Weighted cluster bounds for the two-orbital Kanamori model on the chain at n = 2

Spin-½ electrons move on an infinite one-dimensional lattice. Each site i also has a second orbital, labelled i′. The bonds are j–(j+1). Each site has two bonds.

  H = Σ_bonds [−t T_ij − t′ T_i′j′] + Σ_sites [(U/2) q_i² + (U₂/2) q_i′² + ε′ q_i′ + U′ q_i q_i′ − J_H(2 S_i·S_i′ + (1/2) q_i q_i′ − P_ii′)],

with T_ij = Σ_σ (c†_iσ c_jσ + h.c.), q_i = n_i − 1, S_i the spin at i and P_ij = c†_i↑ c†_i↓ c_j↓ c_j↑ + h.c. Here t = 1, t′ = 0.5, U = 4, U₂ = 4, ε′ = 1, U′ = 2 and J_H = 1. There are n = 2 electrons per site, and e is the ground-state energy per site. How well do clusters of 2 to 4 sites bound e from below?

Bounds are rounded outwards (lower ones down, upper ones up), and levels are rounded down unless marked “about”. Unless stated otherwise, gaps and percentages come from the printed numbers.

Single bonds. Sharing each site's terms equally among its bonds writes H as a sum of two-site operators h.
  1 per cell: h = −T_12 − 0.5 T_1′2′ + (q_1² + q_1′² + q_2² + q_2′²) + 0.75(q_1 q_1′ + q_2 q_2′) − (S_1·S_1′ + S_2·S_2′) + 0.5(P_11′ + P_22′) + 0.5(q_1′ + q_2′). With N = 0 to 8 electrons the lowest levels are 4.5, 1.75, −0.2544, −1.3309, −1.8403, −0.4918, 2.75 − 0.25√37 ≥ 1.2293, 3.75 and 6.5.
A bond holds N = 4 on average, and that level lies on the levels' lower convex hull, so e ≥ −1.8403.

Upper bounds come from trial states. Uncorrelated sites, filled at random so as to minimize just the on-site terms, have energy −0.5. A Hartree–Fock state in a doubled cell (local spins up to 0.48 per orbital, hardly any net spin) gives e ≤ −0.9801. Matrix-product states of bond dimension 16, 40 and 100 give e ≤ −1.0457, −1.0590 and −1.0623. A gap is the distance from a lower bound to −1.0623, relative to the energy −0.5 + 1.0623 = 0.5623 gained over the uncorrelated sites.

Anderson's clusters. Averaging a ground state over the lattice's symmetries keeps its energy and gives equivalent terms equal means. So if a cluster operator h has the same total coefficient, for each type of term, as one cell of H − μ Σ (q_i + q_i′), then e = ⟨h⟩, which is at least the lowest level λ of h over all sectors of particle number and Sᶻ. Each bound has its own best μ, and a cluster's means refer to a mixture of the lowest states of h with the right density. The table gives the lower bound on e when each total is shared equally, and when the shares are optimized.
row | sites | bonds | largest sector | equal weights | optimized | gap | seconds
(a) | 0 1 2 | 2 | 400 | −1.3390 | −1.1951 | 24% | 0.4
(b) | 0 1 2 3 | 3 | 4900 | −1.2848 | −1.1382 | 13% | 10
Optimized, (a) with 3 sites beats every equal-weight row.

Number the sites as listed, from 1. Row (a) has bonds 12 23. In its certificate, at μ = 0.36, h is the sum over rows of the coefficient times the average of the operators.
operators | equal share | mean at equal shares (uncertified) | optimized coefficient, rounded
q_i², total 2:
  q_1², q_3² | 2/3 | 0.14 | 0.29
  q_2² | 1/3 | 0.25 | 1.71
q_i′², total 2:
  q_1′², q_3′² | 2/3 | 0.06 | 0.42
  q_2′² | 1/3 | 0.12 | 1.58
q_i q_i′, total 1.5:
  q_1 q_1′, q_3 q_3′ | 2/3 | −0.01 | −0.04
  q_2 q_2′ | 1/3 | −0.02 | 1.54
S_i·S_i′, total −2:
  S_1·S_1′, S_3·S_3′ | 2/3 | 0.19 | −0.01
  S_2·S_2′ | 1/3 | 0.14 | −1.99
P_ii′, total 1:
  P_11′, P_33′ | 2/3 | −0.01 | 0.29
  P_22′ | 1/3 | −0.01 | 0.71
q_i′, total 0.64:
  q_1′, q_3′ | 2/3 | −0.0004 | 0.32
  q_2′ | 1/3 | −0.0008 | 0.32
q_i, total −0.36:
  q_1, q_3 | 2/3 | 0.0004 | −0.19
  q_2 | 1/3 | 0.0007 | −0.17
The terms that leave no choice add −(T_12 + T_23)/2 − 0.5(T_1′2′ + T_2′3′)/2.
With 0, 1, 2, … electrons the lowest levels are about 5.22, 1.65, −0.24, −0.83, −1.03, −1.187, −1.197, −1.194, −0.88, −0.45, 0.02, 2.30, 5.78. The proved minimum gives e ≥ −1.1970. A separate certificate, not shown, has less rounded coefficients, and its own minimum over all particle numbers gives −1.1951. Equal weights let ⟨q_2²⟩ exceed ⟨q_1²⟩ by 0.11, and the optimum brings both to about 0.19.

Reweighting (a) gains 0.1439, or 52% of its gap at equal weights. By the unrounded bounds of separate runs, reweighting only q_i² with q_i′² gives 59% of that gain, only S_i·S_i′ gives 39%, only q_i q_i′ gives 2%, only P_ii′ gives 1% and only q_i′ with q_i gives under 1%. Reweighting all but q_i² with q_i′² gives 40%, all but S_i·S_i′ gives 86%, all but q_i q_i′ gives 89%, all but P_ii′ gives 99% and all but q_i′ with q_i gives 98%.

The gap 0.1328 of (a) splits among the terms of H by the difference of their uncertified means:
term | coefficient per site | mean in the bound | in the best trial state | part of the gap
T_ij | −1 | 1.0074 | 0.8025 | 0.2049
T_i′j′ | −0.5 | 0.6798 | 0.5044 | 0.0877
q_i² | 2 | 0.1864 | 0.1432 | −0.0864
q_i′² | 2 | 0.0865 | 0.0539 | −0.0652
q_i q_i′ | 1.5 | −0.0164 | −0.0053 | 0.0167
S_i·S_i′ | −2 | 0.1718 | 0.1950 | −0.0464
P_ii′ | 1 | −0.0093 | −0.0035 | 0.0058
q_i′ | 1 | −0.0160 | −0.0003 | 0.0157

Result: −1.1382 ≤ e ≤ −1.0623, a gap of 13%. The lower bound comes from row (b), by a separate certificate that is not shown. The best mean-field energy found, −0.9801, is too high by 0.0822 to 0.1581.